Is there a complete gap above band 4 of a rectangular lattice with plane group p2mm?

An atom in the infinite continuum has H = −∇² + V with

V = 0.8 cos x + 0.6 cos y + cos x cos y.

The coordinates are the phases bᵢ·r of the cell's reciprocal basis, so ∇² = ∂x² + 1.5∂y², with energies in units of ħ²b₁²/2m. Reciprocal vectors G = (h, j) have integer entries, and |G|² = h² + 1.5j². Bound Δ = min E₅(k) − max E₄(k), over the whole Brillouin zone of the primitive cell.

Bounds are rounded outwards (lower ones down, upper ones up), and squared distances are rounded up. Percentages and bounds on Δ come from the printed numbers, unless marked “before rounding” or “by slope”.

Term by term V ≥ −(0.8×1 + 0.6×1 + 1×1) = −2.4, and subdividing the cell proves V ≥ v = −1.21. Treated as separate oscillators (uncertified), the wells give Δ ≈ 0.47.

well at (in units of π) | per primitive cell | V | curvatures κ | quanta √(2κ) | lowest level
(1, 0) | 1 | −1.20 | 0.600, 1.80 | 1.10, 1.90 | 0.30
(0, 1) | 1 | −0.80 | 0.200, 2.40 | 0.632, 2.19 | 0.61

Symmetry and time reversal leave 1/4 of the zone, a quadrilateral with corners Γ = (0, 0), X = (1/2, 0), Y = (0, 1/2) and S = (1/2, 1/2), where |k|² ≤ 5/8. Plane waves up to a cutoff give upper bounds. On the rest H(k) ≥ d(G) = (|G| − |k|max)² − 1.21. If every d exceeds 2.3, subtracting Σ V|G⟩⟨G|V/(d − 2.3) over them (Schur) gives a lower matrix, whose levels below 2.3 are lower bounds at every k. Where a coarse search puts the edges, the two matrices give:

G² up to | waves | least d | E₄ at (2/5, 1/5) | E₅ at Γ
4 | 11 | (√5.5 − 0.791)² − 1.21 ≈ 1.2 | ≤ 1.632, no lower bound | ≤ 1.418, no lower bound
9 | 23 | (√10 − 0.791)² − 1.21 ≈ 4.4 | [1.536, 1.547] | [1.404, 1.415]
17.5 | 51 | (√22 − 0.791)² − 1.21 ≈ 14.0 | [1.542676, 1.542681] | [1.412383, 1.412385]

With 51 waves, the symmetry points and corners show that Δ ≤ 1.413 − 1.278 = 0.135:

k | levels for V = 0 | lower bands, roughly | E₄ | E₅
Γ | 0, 1 (×2), 3/2 (×2) | −0.31, 0.69, 0.85 | [1.227, 1.228] | [1.412, 1.413]
X | 1/4 (×2), 7/4 (×4) | −0.24, 0.28, 1.19 | [1.278, 1.279] | [1.831, 1.832]
Y | 3/8 (×2), 11/8 (×4) | −0.0005, 0.09, 1.02 | [1.035, 1.036] | [1.512, 1.513]
S | 5/8 (×4), 21/8 (×4) | 0.11, 0.15, 0.38 | [1.236, 1.237] | [2.244, 2.245]

In between, use that H(k) − |k|² is affine in k. Cut the domain into six cells and freeze the four lowest states of each centre. Their top Ritz value is at least E₄ and convex in k, so the corners prove E₄ ≤ 1.902, as the worst cell keeps the better bound that the same test gave on a larger cell, from which it was cut:

corners | top Ritz value there | bound kept from a larger cell
Γ, Y, (1/4, 1/4) | 1.343, 1.161, 1.468 | –
Γ, X, (1/4, 1/4) | 1.328, 1.638, 1.602 | –
(1/4, 1/4), Y, S | 1.546, 1.623, 1.312 | –
(1/4, 1/4), (3/8, 1/8), (1/2, 1/4) | 1.518, 1.663, 1.511 | –
(1/4, 1/4), (1/2, 1/4), S | 1.578, 1.458, 1.251 | –
(3/8, 1/8), X, (1/2, 1/4) | 1.585, 1.317, 1.994 | 1.902 on (1/4, 1/4), X, (1/2, 1/4)

For E₅, cut the domain afresh, and in each cell add to the lower matrix a large multiple of the projector on the centre's four lowest states. That has rank four, so the least eigenvalue μ is still at most E₅. For any point c, μ − |k − c|² is concave in k, so its least value at the corners bounds the whole cell. With rounded entries this gives E₅ ≥ 1.237:

corners | μ there | c | squared distance to c | least difference
Γ, Y, (1/4, 1/4) | 1.292, 1.391, 1.588 | (0, 0.18) | 0.049, 0.154, 0.070 | 1.237
Γ, X, (1/4, 1/4) | 1.298, 1.553, 1.580 | Γ | 0, 0.250, 0.157 | 1.298
(1/4, 1/4), Y, (1/4, 1/2) | 1.581, 1.382, 1.364 | (0.16, 0.5) | 0.102, 0.026, 0.009 | 1.355
(1/4, 1/4), (1/4, 1/2), S | 1.498, 1.577, 2.243 | (0.25, 0.27) | 0.001, 0.080, 0.142 | 1.497
(1/4, 1/4), X, (1/2, 1/4) | 1.558, 1.263, 1.931 | X | 0.157, 0, 0.094 | 1.263
(1/4, 1/4), (1/2, 1/4), S | 1.500, 1.969, 2.242 | (1/4, 1/4) | 0, 0.063, 0.157 | 1.500

Conversely, E₄ ≥ 1.646266 at about (0.500, 0.137) and E₅ ≤ 1.402155 at about (0.176, 0.500), both found by the bisection below, so Δ ≤ −0.244111. The slack is the distance to that, as a share of its size. Now bisect the worst cell repeatedly, each half keeping its parent's bound if that is better. Here the corner values and distances aren't rounded. For comparison, the last column uses only that √(E + 1.21) has slope at most 1 in k, with at least as many cells.

cells | max E₄ ≤ | min E₅ ≥ | Δ ≥ | slack | time | Δ ≥, by slope
2 + 2 | 2.220 | 1.075 | −1.145 | 369% | 11 ms | −2.912
6 + 6 | 1.902 | 1.241 | −0.661 | 171% | 46 ms | −1.514
24 + 24 | 1.658 | 1.393 | −0.265 | 8.6% | 0.2 s | −0.700
100 + 100 | 1.646276 | 1.402149 | −0.244127 | 0.0066% | 0.97 s | −0.336

So −0.244127 ≤ Δ ≤ −0.244111, and the bands overlap. Before rounding, the cutoff's uncertainty in the two levels behind the upper bound makes up 69% of this interval. Discarding the cells whose bounds rule them out puts the maximum within 0.001 of (0.5, 0.137) and the minimum within 0.001 of (0.176, 0.5), up to symmetry, so the overlap is indirect. The symmetry points and corners alone overestimate Δ by at least 1.412 − 1.279 + 0.2441 = 0.3771.

The same proof at other depths gives:

V scaled by | max E₄ | min E₅ | Δ
0.5 | [1.721, 1.723] | [1.389, 1.390] | [−0.334, −0.331]
1 | [1.646266, 1.646276] | [1.402149, 1.402155] | [−0.244127, −0.244111]
1.5 | [1.536, 1.537] | [1.218, 1.219] | [−0.319, −0.317]
2 | [1.402, 1.404] | [0.984, 0.985] | [−0.420, −0.417]